A two-dimensional acceptor with heavy–light hole mixing

In effective atomic units H = ½p² + 0.3[(p_x² − p_y²)σ_x + 2p_xp_yσ_y] − 2σ_z − 1/r, with Pauli matrices σ for the two hole subbands. Enclose E, the lowest level with F_z = L_z + σ_z = −1, in the 2D continuum.

Bounds are rounded outwards (lower ones down, upper ones up), and each ε up to which W ≥ 0 is proved is rounded down. Gaps and percentages come from the printed numbers.

The bands' inverse masses are 0.4 and 1.6. At p = 0 the states σ_z = 1, −1 have energies −2 and 2, so the lowest edge is E₀ = −2. The kinetic energy is ½p·Gp for a 4×4 matrix G, whose symmetric choice has eigenvalues −0.2, 1 (×2) and 2.2. The momenta commute, so 0.6iε_abσ_z can be added to G_ab for free, which makes them 0.4 (×3) and 2.8.

The kinetic energy is at least 0.2p², and the sector's lowest Coulomb level has n = 1/2, so E ≥ −1/(2·0.4·0.5²) − 2 ≥ −7.00000. From above, the trial function e^(−λr) with n, m, spin = 1/2, 0, ↓ has ⟨H⟩ = 0.5λ² − 2λ + 2, and λ = 2 gives E ≤ 0.

To prove E ≥ ε, show that H − ε has no negative eigenvalue. For a share t of the kinetic energy, write H − ε = [t(p² + λ²)/2 − 1/r] + W. The bracket is diagonal in the Sturmians, which are Coulomb functions with the common exponent λ and ⟨1/r⟩ = 1. Its entries are tλn − 1, with n = radial nodes + |m| + ½, so only the first few are negative. W is a sum of squares ‖Xψ‖². Projecting each Xψ on a few Sturmians can only lower it, and leaves a finite matrix (Bazley–Fox).

Take t = 0.39, λ = 4 and ε = −5.12001, so that W = ½p·(G − 0.39)p + diag(0.00001, 4.00001). Drop the last term, which is positive. Let c₁ to c₁₀ be ψ's coefficients on (n, m, spin) = (1/2, 0, ↓), (3/2, 0, ↓), (5/2, 0, ↓), (5/2, −2, ↑), (7/2, 0, ↓), (7/2, −2, ↑), (9/2, 0, ↓), (9/2, −2, ↑), (11/2, 0, ↓), (11/2, −2, ↑). The bracket is nonnegative on all others, and on these it gives
  −0.22c₁² + 1.34c₂² + 2.9c₃² + 2.9c₄² + 4.46c₅² + 4.46c₆² + 6.02c₇² + 6.02c₈² + 7.58c₉² + 7.58c₁₀².
Projected on n ≤ 9/2, the term in p·(G − t)p adds
  0.5693(c₁ + (6/7)c₂ − (5/14)c₃ − 2.151c₄ − (1/2)c₅ − (15√30/61)c₆ − (9/14)c₇ − 0.9998c₈ − (5/14)c₉ − 0.5091c₁₀)²
  + 1.046(c₂ + (3/4)c₃ + (15√6/122)c₄ − (7/12)c₅ − 1.571c₆ − (3/4)c₇ − 1.166c₈ − (5/12)c₉ − 0.5939c₁₀)²
  + 1.373(c₃ + (10√6/61)c₄ + (5/9)c₅ + 0.2993c₆ − c₇ − (30√10/61)c₈ − (5/9)c₉ − 0.7919c₁₀)²
  + 0.09829(c₄ + 0.4228c₆ − 0.06333c₈ − 0.03225c₁₀)²
  + 1.356(c₅ + (6√30/61)c₆ − c₉ − (6√210/61)c₁₀)²
  + 0.1125(c₆ + 0.4609c₈ − 0.07626c₁₀)²
  + 0.1108(c₈ + (√21/7)c₁₀)²
  + 0.05934(c₁₀)².
The sum has the diagonal 0.349, 2.80, 4.93, 5.95, 6.74, 8.72, 8.22, 11.5, 9.61, 11.8. Eliminating c₁₀ down to c₁ gives the pivots 11.8, 8.90, 10.6, 7.10, 8.23, 5.68, 5.70, 3.78, 1.95, 0.027. With no negative pivots, E ≥ −5.12001.

Now every square is projected on n ≤ N + 1. The upper bound is Rayleigh–Ritz's on n ≤ N, with its own λ, and both are checked in interval arithmetic.
N | functions | λ | t | lower | upper | gap/binding | seconds, given λ
1/2 | 1 | 2.3 | 0.396 | −3.05 | 0.0 | 36 | 0.03
3/2 | 2 | 1.9 | 0.39 | −2.76 | 0.0 | 32 | 0.03
5/2 | 4 | 1.6 | 0.397 | −2.52 | −2.081 | 5.1 | 0.02
9/2 | 8 | 1.2 | 0.398 | −2.41 | −2.082 | 3.8 | 0.02
13/2 | 12 | 1.2 | 0.36 | −2.29 | −2.083 | 2.4 | 0.02
19/2 | 18 | 1 | 0.36 | −2.185 | −2.083 | 1.2 | 0.03
27/2 | 26 | 0.8 | 0.38 | −2.122 | −2.0850 | 0.43 | 0.03
39/2 | 38 | 0.6 | 0.398 | −2.099 | −2.0855 | 0.16 | 0.04
55/2 | 54 | 0.6 | 0.398 | −2.0889 | −2.08579 | 0.036 | 0.05
79/2 | 78 | 0.6 | 0.39 | −2.0872 | −2.08585 | 0.016 | 0.04
111/2 | 110 | 0.6 | 0.39 | −2.08644 | −2.08587 | 0.0066 | 0.06
159/2 | 158 | 0.6 | 0.39 | −2.08614 | −2.08587 | 0.0031 | 0.1
The binding energy obeys 0.08587 ≤ E₀ − E ≤ 0.08614, and relative gaps use its lower end. The earlier lower bounds fall short of the best upper one by 5720% (heaviest mass) and 3530% (the worked projection).

At N = 159/2 and λ = 0.6, a small t leaves more Sturmians with tλn < 1, and a large t makes W ≥ 0 fail sooner:
t | 1/(tλ) | W ≥ 0 is proved up to ε = | lower
0.04 | 41.7 | −2.00720 | none found
0.1 | 16.7 | −2.01800 | −2.097
0.2 | 8.33 | −2.03600 | −2.0873
0.39 | 4.27 | −2.07020 | −2.08614

The best Ritz function's moments (uncertified), with the first trial's in brackets, are ⟨1/r⟩ ≈ 0.284 (4.00), ⟨r⟩ ≈ 6.50 (0.500), ⟨p²⟩ ≈ 0.437 (4.00) and ⟨σ_z⟩ ≈ 0.972 (−1.00). The weights of abs(m) = 0 and 2 are 0.0140 and 0.9860.

Other levels, bounded the same way:
sector | level | lower | upper | level − E ≥ | ≤
F_z = 1 | 1 | −4.60078 | −4.60024 | −2.51491 | −2.51410
F_z = 0 | 1 | −2.236883 | −2.236881 | −0.151013 | −0.150741
F_z = 2 | 1 | −2.234306 | −2.234304 | −0.148436 | −0.148164

Varying the coefficient of −σ_z:
coefficient of −σ_z | E₀ | binding at least | at most
0 | 0 | 2.88395 | 2.88438
1 | −1 | 1.18403 | 1.18501
2 | −2 | 0.08587 | 0.08614
4 | −4 | 0.080778 | 0.080784
8 | −8 | 0.080323 | 0.080326